Temple and Lehmann bounds for a Molière-type screened nucleus in the p wave

In the continuum in three dimensions, H = −½∇² + V(r) in atomic units, with V(r) = −25(0.35e^(−r) + 0.55e^(−4r) + 0.1e^(−20r))/r. Bound the lowest level E with ℓ = 1, using N-term polynomials in r times r² e^(−10r) or in r² times r² e^(−17.5r²) as reduced radial functions. Errors are relative to the binding energy.

Bounds are rounded outwards (lower ones down, upper ones up), and Temple's parameter ρ is rounded down. Errors and the gap come from the printed numbers.

Temple's bound, E ≥ ⟨H⟩ − σ²/(ρ − ⟨H⟩) with σ² = ⟨H²⟩ − ⟨H⟩², follows from (H − E)(H − ρ) ≥ 0. It needs a ρ above ⟨H⟩ and no higher than the rest of this sector's spectrum. Interval arithmetic shows V + 1/r² ≥ −2.71 − 0.057222/sinh²(3.4r) − 80.705562 sech²(3.4r). That Pöschl–Teller potential, a constant plus ½[α²s(s − 1)/sinh²(αr) − α²b(b + 1) sech²(αr)] with α = 3.4, s = 0.99 and b = 3.27, adds ½[−α²(b − s − 2n)²] to that constant for n nodes. It therefore has its second level at −2.71 + ½[−(3.4·0.28)²] ≈ −3.16, so take ρ = −3.2. For reference, node counting gives −20.1030099 < E < −20.1030097. The tables give the N-term Ritz upper bound, that state's variance and Temple bound, and Lehmann's lower bound. Brackets give errors from the middle of the node count's interval.

For u = r² e^(−10r), Hu/u = 20/r − 50 − 8.75e^(−r)/r − 13.75e^(−4r)/r − 2.5e^(−20r)/r. ⟨1/r⟩ = 5, ⟨e^(−r)/r⟩ = 800000/194481 ≈ 4.11351, ⟨e^(−4r)/r⟩ = 3125/1296 ≈ 2.41127 and ⟨e^(−20r)/r⟩ = 5/16 = 0.3125, so ⟨H⟩ ≈ −19.9294. The square is 400/r² − 2000/r + 2500 − 350e^(−r)/r² + 875e^(−r)/r + 76.5625e^(−2r)/r² − 550e^(−4r)/r² + 1375e^(−4r)/r + 240.625e^(−5r)/r² + 189.0625e^(−8r)/r² − 100e^(−20r)/r² + 250e^(−20r)/r + 43.75e^(−21r)/r² + 68.75e^(−24r)/r² + 6.25e^(−40r)/r², so ⟨H²⟩ ≈ 13333.33 − 10000.00 + 2500.00 − 10078.11 + 3599.32 + 1917.42 − 10609.57 + 3315.49 + 4106.67 + 2296.68 − 416.67 + 78.13 + 169.28 + 215.22 + 7.72 ≈ 434.91 and σ² ≈ 37.73. Temple subtracts 37.73/16.73 ≈ 2.255.
With u normalized and ru added, the matrices of 1, H and H² are S ≈ [[1, 0.25], [0.25, 0.075]], H ≈ [[−19.9294, −4.9598], [−4.9598, −1.04332]] and G ≈ [[434.906, 124.179], [124.179, 46.4041]]. From the unrounded entries, Ritz's equation is λ² + 4.65036λ − 304.542 ≈ 0. Lehmann's bound, the best Temple bound in the span, is the root below ρ of det(G − ρH − λ(H − ρS)), here λ² − 30.4093λ − 1100.32 ≈ 0.
N | Ritz | its σ² | its Temple bound | Lehmann
1 | −19.92 (0.91%) | 37.7 | −22.2 (10%) | −22.2 (10%)
2 | −19.93 (0.86%) | 36.1 | −22.1 (9.9%) | −21.3 (6.0%)
3 | −20.0961 (0.034%) | 4.52 | −20.37 (1.3%) | −20.24 (0.68%)
4 | −20.0997 (0.016%) | 2.16 | −20.23 (0.63%) | −20.151 (0.24%)
6 | −20.10283 (0.00089%) | 0.222 | −20.116 (0.065%) | −20.1074 (0.022%)
8 | −20.102993 (0.000084%) | 0.0289 | −20.1048 (0.0089%) | −20.10350 (0.0024%)
At N = 8 (0.1 s), the Ritz state's innermost 1% of probability carries 84% of σ², and its outermost 1% carries 1%. The node count's ρ = −1.4 would take Lehmann's bound to −20.10339 (0.0019%).

For u = r² e^(−17.5r²), Hu/u = 87.5 − 612.5r² − 8.75e^(−r)/r − 13.75e^(−4r)/r − 2.5e^(−20r)/r. ⟨r²⟩ = 1/14 ≈ 0.0714286, ⟨e^(−r)/r⟩ ≈ 3.56649, ⟨e^(−4r)/r⟩ ≈ 1.90618 and ⟨e^(−20r)/r⟩ ≈ 0.144227, so ⟨H⟩ ≈ −14.0273. Likewise ⟨H²⟩ ≈ 958.289 and σ² ≈ 761.524. Temple subtracts 761.524/10.8273 ≈ 70.33.
Adding r²u gives S ≈ [[1, 0.0714286], [0.0714286, 0.00714286]], H ≈ [[−14.0273, −1.01666], [−1.01666, −0.0180682]] and G ≈ [[958.289, 43.7938], [43.7938, 6.16449]]. From the unrounded entries, Ritz's equation is λ² − 13.2172λ − 382.274 ≈ 0. Lehmann's is λ² + 3.20152λ − 5846.50 ≈ 0.
N | Ritz | its σ² | its Temple bound | Lehmann
1 | −14.02 (30%) | 761.5 | −84.4 (320%) | −84.4 (320%)
2 | −14.029 (30%) | 752.9 | −83.6 (316%) | −78.1 (288%)
3 | −17.7 (12%) | 602 | −59.3 (195%) | −46.3 (130%)
4 | −17.81 (11%) | 623.5 | −60.5 (201%) | −45.6 (127%)
6 | −18.87 (6.1%) | 555 | −54.3 (170%) | −37.7 (88%)
8 | −19.32 (3.9%) | 496.3 | −50.2 (150%) | −34.0 (69%)
At N = 8 (2.2 s), the Ritz state's innermost 1% of probability carries 72% of σ², and its outermost 1% carries 1%.

With ρ = −3.2, the tables give at best −20.10350 ≤ E ≤ −20.102993, a gap of 0.0025%.